The Ising ferromagnet in a field on a three-dimensional net with coordination 5 and 7, from its Lee–Yang zeros

The infinite net has sites A and B in each cell (r₁,r₂,r₃). The bonds are A–B, A–B(1,0,0), A–B(0,1,0), A–B(0,0,−1), A–B(1,1,0), B–B(0,0,1) and their translates, where a bare letter means cell 0. Relative to all spins up, each bond of unlike spins has weight u = e^(−2βJ) = 3/5, and each down spin z = e^(−2βh) = 1/2. Bound p = lim (ln Z)/N per site.

Bounds, including that on the zeros' angle, are rounded outwards (lower ones down, upper ones up). Gaps come from the printed numbers.

By Lee and Yang all zeros lie at z = e^(iθ), so p is the mean of g(x) = ½ ln(1/4 + (1/2)x) over x = 2 − 2cos θ in [0, 4], and g's derivatives alternate in sign. The cluster expansion p = Σ bₖzᵏ gives cₖ = ⟨cos kθ⟩ = −k bₖ, and then ⟨x⟩ = 2 − 2c₁, ⟨x²⟩ = 6 − 8c₁ + 2c₂, and so on.

A cell has one site of coordination 5 and one site of coordination 7, six bonds, one triangle and two four-rings. Expanding the density of down spins on Weitz's tree of self-avoiding walks gives, per cell of two sites:
2b₁ = u⁵ + u⁷, so c₁ ≈ −0.05288
2b₂ = (9/2)u¹⁰ − 4u¹² − (3/2)u¹⁴, so c₂ ≈ −0.01733
2b₃ = 11u¹³ − (23/3)u¹⁵ − 26u¹⁷ + 20u¹⁹ + (10/3)u²¹, so c₃ ≈ −0.01148
2b₄ = 20u¹⁶ + 38u¹⁸ − (983/4)u²⁰ + 202u²² + 90u²⁴ − 96u²⁶ − (35/4)u²⁸, so c₄ ≈ −0.006865
2b₅ = 48u¹⁹ + 221u²¹ − 1022u²³ + (901/5)u²⁵ + 2462u²⁷ − 2298u²⁹ − 61u³¹ + 445u³³ + (126/5)u³⁵, so c₅ ≈ −0.004752
2b₆ = 135u²² + 801u²⁴ − (5321/2)u²⁶ − 6201u²⁸ + (49733/2)u³⁰ − 17638u³² − 13361u³⁴ + (54941/3)u³⁶ − 2166u³⁸ − 2013u⁴⁰ − 77u⁴², so c₆ ≈ −0.003345
The next cₖ are about −0.00249, −0.00189.

For k = 0, 1, …, the moments mₖ = ⟨xᵏ⟩ begin 1, 164512/78125, then about 6.38836, 21.4013, 75.1218, 270.955. The means of (4 − x)xᵏ begin 147988/78125, then about 2.03465, 4.15210, 10.4835, 29.5322. These means, and the rules and series below, use the unrounded cₖ.

A Gauss, Radau or Lobatto rule replaces the spectrum by a few weighted nodes with the same moments up to order K, fixing none, one or both ends of x's range as nodes. The others are the roots of a polynomial that is orthogonal under the weight which vanishes at those ends. The rule integrates a Hermite interpolant of g, whose remainder has one sign, so rules with a node at 0 give lower bounds and the others upper bounds.
K = 1: Lobatto gives 0.4736 g(0) + 0.5264 g(4) ≈ −0.328 + 0.213, so p ≥ −0.115.
   Gauss gives g(2.106), so p ≤ 0.133.
K = 2: Radau gives 0.3059 g(0) + 0.694106 g(3.03376) ≈ −0.2120 + 0.1975, so p ≥ −0.015.
   Radau gives 0.6474 g(1.074) + 0.3526 g(4) ≈ −0.0775 + 0.1430, so p ≤ 0.066.
K = 3: Lobatto gives 0.2243 g(0) + 0.5089 g(2.041) + 0.2668 g(4) ≈ −0.1555 + 0.0609 + 0.1082, so p ≥ 0.013.
   Gauss, from the roots of x² − 4.0677x + 2.1773, gives 0.4743 g(0.6341) + 0.5257 g(3.434) ≈ −0.1345 + 0.1778, so p ≤ 0.044.
K = 4: Radau, from the roots of x² − 5.0457x + 5.1443, gives 0.1764 g(0) + 0.39912 g(1.4181) + 0.4245 g(3.628) ≈ −0.1223 − 0.0083 + 0.1538, so p ≥ 0.023.
   Radau, from the roots of x² − 3.063x + 1.098, gives 0.3723 g(0.4146) + 0.4138 g(2.648) + 0.2139 g(4) ≈ −0.146 + 0.094 + 0.087, so p ≤ 0.035.

Gaps are relative to the last row's midpoint, p ≈ 0.0292.
K | p ≥ | p ≤ | gap/p
5 | 0.0267 | 0.0317 | 17%
6 | 0.0281 | 0.0303 | 7.5%
7 | 0.02876 | 0.02969 | 3.2%
8 | 0.02902 | 0.02944 | 1.4%
These rules and 8 exact moments took 5 s. Up to K = 2 the lower rules don't beat the trivial p ≥ 0. The cluster expansion begins with about 0.02644 + 0.002166 + 0.0004783 + 0.0001073 ≈ 0.02919. Over a range of z, until the bounds grow wide, K = 8 gives:
z | p ≥ | p ≤
1/10 | 0.005378 | 0.005379
1/4 | 0.013827 | 0.013829
1/2 | 0.02902 | 0.02944

The magnetization is M = ⟨(3/4)/(1/4 + (1/2)x)⟩. That function's derivatives have the opposite signs, so the K = 8 rules swap sides and give 0.9306 ≤ M ≤ 0.9380. The lowest node of the upper rule for p, x = 0.1305, proves that zeros come within 0.364 radians of z = 1.